Concavity between exact solutions for a cosh-type well in two-dimensional hyperbolic space

(a) A particle in two-dimensional hyperbolic space of curvature −1 has H = −∇² + V with V = 4 cosh⁴r − 16 cosh²r (ħ²/2m = 1), where r is the distance from a fixed point. E₀ is its lowest energy. Enclose E₀ using nearby potentials whose lowest states are known in closed form.
(b) As in (a), with V = 9 cosh⁴r − 27 cosh²r.

Bounds, including those on roots, are rounded outwards (lower ones down, upper ones up). Gaps and percentages come from the rounded numbers as printed.

(a) The ground state has no node, so work among radial states. Here ∇²ψ = ψ″ + ψ′ coth r, with weight sinh r. Put y = sech²r ∈ (0, 1], so that y′ = −2y tanh r, tanh²r = 1 − y and V = 4/y² − 16/y.

Let λ be the coefficient of 1/y in V, here −16. The lowest level E(λ) is a minimum of linear functions, so it is concave. With φ = e^(−cosh²r) cosh r,
  Hφ = [(λ + 14)/y − 8]φ
  H((1/y)φ) = [(λ + 22)/y² − 26/y + 6]φ
  H((1/y²)φ) = [(λ + 30)/y³ − 52/y² + 20/y]φ
At λ = −8N − 14, H keeps polynomials of degree N in 1/y, times φ. The N + 1 eigenfunctions so found have at most N nodes, so they are the lowest.

N = 0, λ = −14: E = −8.

N = 1, λ = −22: the matrix [[−8, 6], [−8, −26]] has the characteristic polynomial E² + 34E + 256, with lowest root −17 − √33, between −22.7446 and −22.7445.

N = 2, λ = −30: the matrix [[−8, 6, 0], [−16, −26, 20], [0, −8, −52]] has the characteristic polynomial E³ + 86E² + 2232E + 17088, with lowest root between −44.3917 and −44.3916.

The chord from N = 0 to 1 lies under the curve, so E₀ ≥ (3/4)(−8) + (1/4)(−22.7446) ≥ −11.6862. The chord from N = 2 to 1, continued, lies over it: E₀ ≤ (7/4)(−22.7445) − (3/4)(−44.3917) ≤ −6.5091.

A trial state does better. Take ψ = (1 − 2y/3)φ with φ = sech⁵r, so that ψ′/φ = (14y/3 − 5) tanh r. Averaging over the normalized φ², ⟨yⁿ⁺¹⟩/⟨yⁿ⟩ = (2n + 9)/(2n + 11), so ⟨1/y²⟩ = 9/5, ⟨1/y⟩ = 9/7, ⟨y⟩ = 9/11, ⟨y²⟩ = 9/13 and ⟨y³⟩ = 3/5. Then
  norm = ⟨1 − 4y/3 + 4y²/9⟩ = 1 − 12/11 + 4/13 = 31/143
  kinetic = ⟨25 − 215y/3 + 616y²/9 − 196y³/9⟩ = 25 − 645/11 + 616/13 − 196/15 = 1462/2145
  potential = ⟨4/y² − 64/(3y) + 208/9 − 64y/9⟩ = 36/5 − 192/7 + 208/9 − 64/11 = −10172/3465
and E₀ ≤ (1462/2145 − 10172/3465)/(31/143) < −10.3977.

So −11.6862 ≤ E₀ ≤ −10.3977, a gap of 27% of the zero-point energy (4.75). Numerically (uncertified) E₀ ≈ −11.25175. On the same scale the lower bound misses it by 9.1%, and the upper bounds −6.5091 and −10.3977 by 100% and 18%.

(b) Put y = sech²r ∈ (0, 1], so that y′ = −2y tanh r, tanh²r = 1 − y and V = 9/y² − 27/y.

Let λ be the coefficient of 1/y in V, here −27. With φ = e^(−(3/2)cosh²r) cosh r,
  Hφ = [(λ + 24)/y − 11]φ
  H((1/y)φ) = [(λ + 36)/y² − 33/y + 6]φ
  H((1/y²)φ) = [(λ + 48)/y³ − 63/y² + 20/y]φ
At λ = −12N − 24, H keeps polynomials of degree N in 1/y, times φ.

N = 0, λ = −24: E = −11.

N = 1, λ = −36: the matrix [[−11, 6], [−12, −33]] has the characteristic polynomial (E + 15)(E + 29), with lowest root −29.

N = 2, λ = −48: the matrix [[−11, 6, 0], [−24, −33, 20], [0, −12, −63]] has the characteristic polynomial E³ + 107E² + 3519E + 34581, with lowest root between −52.5882 and −52.5881.

The chord from N = 0 to 1 lies under the curve, so E₀ ≥ (3/4)(−11) + (1/4)(−29) ≥ −15.5. The chord from N = 2 to 1, continued, lies over it: E₀ ≤ (7/4)(−29) − (3/4)(−52.5882) ≤ −11.3088.

A trial state does better. Take ψ = (1 − 3y/4)φ with φ = sech⁶r, so that ψ′/φ = (6y − 6) tanh r. Averaging over the normalized φ², ⟨yⁿ⁺¹⟩/⟨yⁿ⟩ = (2n + 11)/(2n + 13), so ⟨1/y²⟩ = 11/7, ⟨1/y⟩ = 11/9, ⟨y⟩ = 11/13, ⟨y²⟩ = 11/15 and ⟨y³⟩ = 11/17. Then
  norm = ⟨1 − 3y/2 + 9y²/16⟩ = 1 − 33/26 + 33/80 = 149/1040
  kinetic = ⟨36 − 108y + 108y² − 36y³⟩ = 36 − 1188/13 + 396/5 − 396/17 = 576/1105
  potential = ⟨9/y² − 81/(2y) + 729/16 − 243y/16⟩ = 99/7 − 99/2 + 729/16 − 2673/208 = −963/364
and E₀ ≤ (576/1105 − 963/364)/(149/1040) < −14.8275.

So −15.5000 ≤ E₀ ≤ −14.8275, a gap of 13% of the zero-point energy (5.06). Numerically (uncertified) E₀ ≈ −15.18846. On the same scale the lower bound misses it by 6.2%, and the upper bounds −11.3088 and −14.8275 by 77% and 7.1%.